A one-dimensional cluster ABCD with contact forces

The real line holds one particle A of mass 5, one particle B of mass 1, one particle C of mass 1 and one particle D of mass 1. H = Σpᵢ²/2mᵢ + Σgᵢⱼδ(xᵢ − xⱼ) over six pairs (ħ = 1), where g(AB) = 0, g(AC) = −2, g(AD) = 1, g(BC) = −3, g(BD) = −1 and g(CD) = −1. Is ABCD stable, and where is the bottom E of its spectrum?

Decimal bounds, including those on the margin of stability, are rounded outwards (lower ones down, upper ones up). Percentages come from the printed bounds.

A pair of reduced mass μ has the cusp exp(−κ|x|), with κ = −μg: κ(AB) = 0 × 5/6 = 0, κ(AC) = 2 × 5/6 = 5/3, κ(AD) = −1 × 5/6 = −5/6, κ(BC) = 3 × 1/2 = 3/2, κ(BD) = 1 × 1/2 = 1/2 and κ(CD) = 1 × 1/2 = 1/2. So AC is bound at −½ × 5/3 × 2 = −5/3, BC is bound at −½ × 3/2 × 3 = −9/4, BD is bound at −½ × 1/2 × 1 = −1/4 and CD is bound at −½ × 1/2 × 1 = −1/4.

Hall–Post: the internal kinetic energy is the sum of the pairs' relative ones with weights (mᵢ + mⱼ)/8, and each weight divides that pair's energy. Dropping the AD repulsion leaves E ≥ −(5/3)/(3/4) − (9/4)/(1/4) − (1/4)/(1/4) − (1/4)/(1/4) = −119/9 ≥ −13.2223.

Barta: E is at least the least Hψ/ψ of any positive ψ. The product ψ of the six cusps cancels every δ, and decays in each gap at the rate a = Σκ of the pairs spanning it. With vᵢ = −∂ᵢ ln ψ/mᵢ, the twelve orderings up to reflection have
ordering | a | v | Hψ/ψ = −Σ½mv² | probability, rounded to sum to 1
ABCD | 5/6, 17/6, 1/6 | −1/6, −2, 8/3, 1/6 | −203/36 | 0.1808
ABDC | 5/6, 17/6, 11/3 | −1/6, −2, −5/6, 11/3 | −329/36 | 0.0082
ACBD | 5/6, 7/6, 1/6 | −1/6, −1/3, 1, 1/6 | −23/36 | 0.4391
ACDB | 5/6, 7/6, 2 | −1/6, −1/3, −5/6, 2 | −89/36 | 0.0366
ADBC | 5/6, 8/3, 11/3 | −1/6, −11/6, −1, 11/3 | −323/36 | 0.0087
ADCB | 5/6, 8/3, 2 | −1/6, −11/6, 2/3, 2 | −143/36 | 0.0160
BACD | 2, 17/6, 1/6 | −2, −1/6, 8/3, 1/6 | −203/36 | 0.0753
BADC | 2, 17/6, 11/3 | −2, −1/6, −5/6, 11/3 | −329/36 | 0.0034
BCAD | 2, 8/3, 1/6 | −2, −2/3, 1/2, 1/6 | −103/36 | 0.0801
BDAC | 2, 7/6, 11/3 | −2, 5/6, −1/2, 11/3 | −349/36 | 0.0083
CABD | 11/3, 7/6, 1/6 | −11/3, 1/2, 1, 1/6 | −283/36 | 0.0998
CBAD | 11/3, 8/3, 1/6 | −11/3, 1, 1/2, 1/6 | −283/36 | 0.0437
The least value, in BDAC, proves E ≥ −349/36 ≥ −9.6945. The probabilities go as 1/Πa, and averaging with their unrounded values gives E ≤ −33679/9620 ≤ −3.5009.

The v need not be a gradient. Squaring ∂ᵢ + mᵢvᵢ proves E ≥ −max Σ½mv² whenever the separation speeds of two neighbours, before and after their exchange, add up to at least −2g: 0 for AB, 4 for AC, −2 for AD, 6 for BC, 2 for BD and 2 for CD. The optimum rounds to this, with v reversed and negated in mirror images.
ordering | v | Σ½mv²
ABCD | −0.35, −1.73, 2.23, 1.23 | 5.0456
ABDC | −0.19, −1.54, −0.26, 2.74 | 5.06365
ACBD | −0.76, 0.06, 2.1, 1.68 | 5.062
ACDB | −0.68, 0.26, 0.34, 2.76 | 5.0564
ADBC | 0, −1.63, −0.91, 2.57 | 5.04495
ADCB | −0.12, −1.93, −0.01, 2.51 | 5.04855
BACD | −1.7, −0.32, 2.47, 0.79 | 5.0635
BADC | −1.4, −0.05, −1.02, 2.66 | 5.04425
BCAD | −2.79, −0.61, 0.6, 0.41 | 5.06215
BDAC | −1.35, 0.64, −0.39, 2.67 | 5.06075
CABD | −2.91, 0.27, 0.78, 0.79 | 5.03255
CBAD | −2.91, 0.91, 0.4, 0.03 | 5.04855
In CABD, for instance, CA has 3.18 + 0.82 = 4 with ACBD, AB has 0.51 − 0.51 = 0 with CBAD and BD has 0.01 + 1.99 = 2 with CADB. Hence E ≥ −5.06365.

For an upper bound, let the rate in a gap depend freely on the two groups that it separates: a = 2 for A–BCD, 2.2 for B–ACD, 3.2 for C–ABD, 0.77 for D–ABC, 3.2 for AB–CD, 2.2 for AC–BD and 2.9 for AD–BC.
ordering | probability | v | Σ½mv² | contacts Σga
ABCD | 0.1265 | −0.4, −1.2, 2.43, 0.77 | 4.369 | −9.6 − 0.77 = −10.37
ABDC | 0.0304 | −0.4, −1.2, 0, 3.2 | 6.240 | −3.2 − 3.2 = −6.4
ACBD | 0.1840 | −0.4, −0.2, 1.43, 0.77 | 1.739 | −4 − 6.6 − 0.77 = −11.37
ACDB | 0.0644 | −0.4, −0.2, 0, 2.2 | 2.840 | −4 − 2.2 − 2.2 = −8.4
ADBC | 0.0336 | −0.4, −0.9, −0.3, 3.2 | 5.970 | 2 − 2.9 − 9.6 = −10.5
ADCB | 0.0489 | −0.4, −0.9, 0.7, 2.2 | 3.470 | 2 − 2.9 − 6.6 = −7.5
BACD | 0.1150 | −2.2, −0.2, 2.43, 0.77 | 5.769 | −6.4 − 0.77 = −7.17
BADC | 0.0277 | −2.2, −0.2, 0, 3.2 | 7.640 | 3.2 − 3.2 = 0
BCAD | 0.1269 | −2.2, −0.7, 0.426, 0.77 | 3.415 | −6.6 − 5.8 + 0.77 = −11.63
BDAC | 0.0403 | −2.2, 0, −0.2, 3.2 | 7.640 | −2.2 + 2.2 − 6.4 = −6.4
CABD | 0.1150 | −3.2, 0.2, 1.43, 0.77 | 6.539 | −6.4 − 0.77 = −7.17
CBAD | 0.0873 | −3.2, 0.3, 0.426, 0.77 | 5.915 | −9.6 + 0.77 = −8.83
The unrounded entries give E ≤ −4.5130, and sums of 3, 8 and 24 such functions give −4.5671, −4.6369 and −4.6795 (1.2 s).

Against E ≤ −4.6795, relative gaps are 183% for Hall–Post, 107% for Barta and 8.0% for the unrounded v, whose bound is −5.0522 (30 ms). Dropping the AD repulsion lowers that to −5.523. Uncertified, the optimum's multipliers (and the trial state) give probability 0.097 (0.152) to ACBD, 0.104 (0.133) to BCAD and 0.127 (0.125) to CABD, the trial state's three likeliest orderings, while ⟨δ⟩ is 0.86 (1.08) for AB, 1.85 (1.78) for AC, 0.20 (0.44) for AD, 1.68 (1.62) for BC, 0.76 (0.70) for BD and 0.80 (0.67) for CD.

The same bound on the fragments gives thresholds of at least −4.4319 for D + ABC, at least −3.2198 for A + BCD, −9/4 for AD + BC, −23/12 for AC + BD, at least −1.8350 for B + ACD, at least −0.2501 for C + ABD and −1/4 for AB + CD. So ABCD is stable, by at least 0.2476, or about 5.3% of |E|.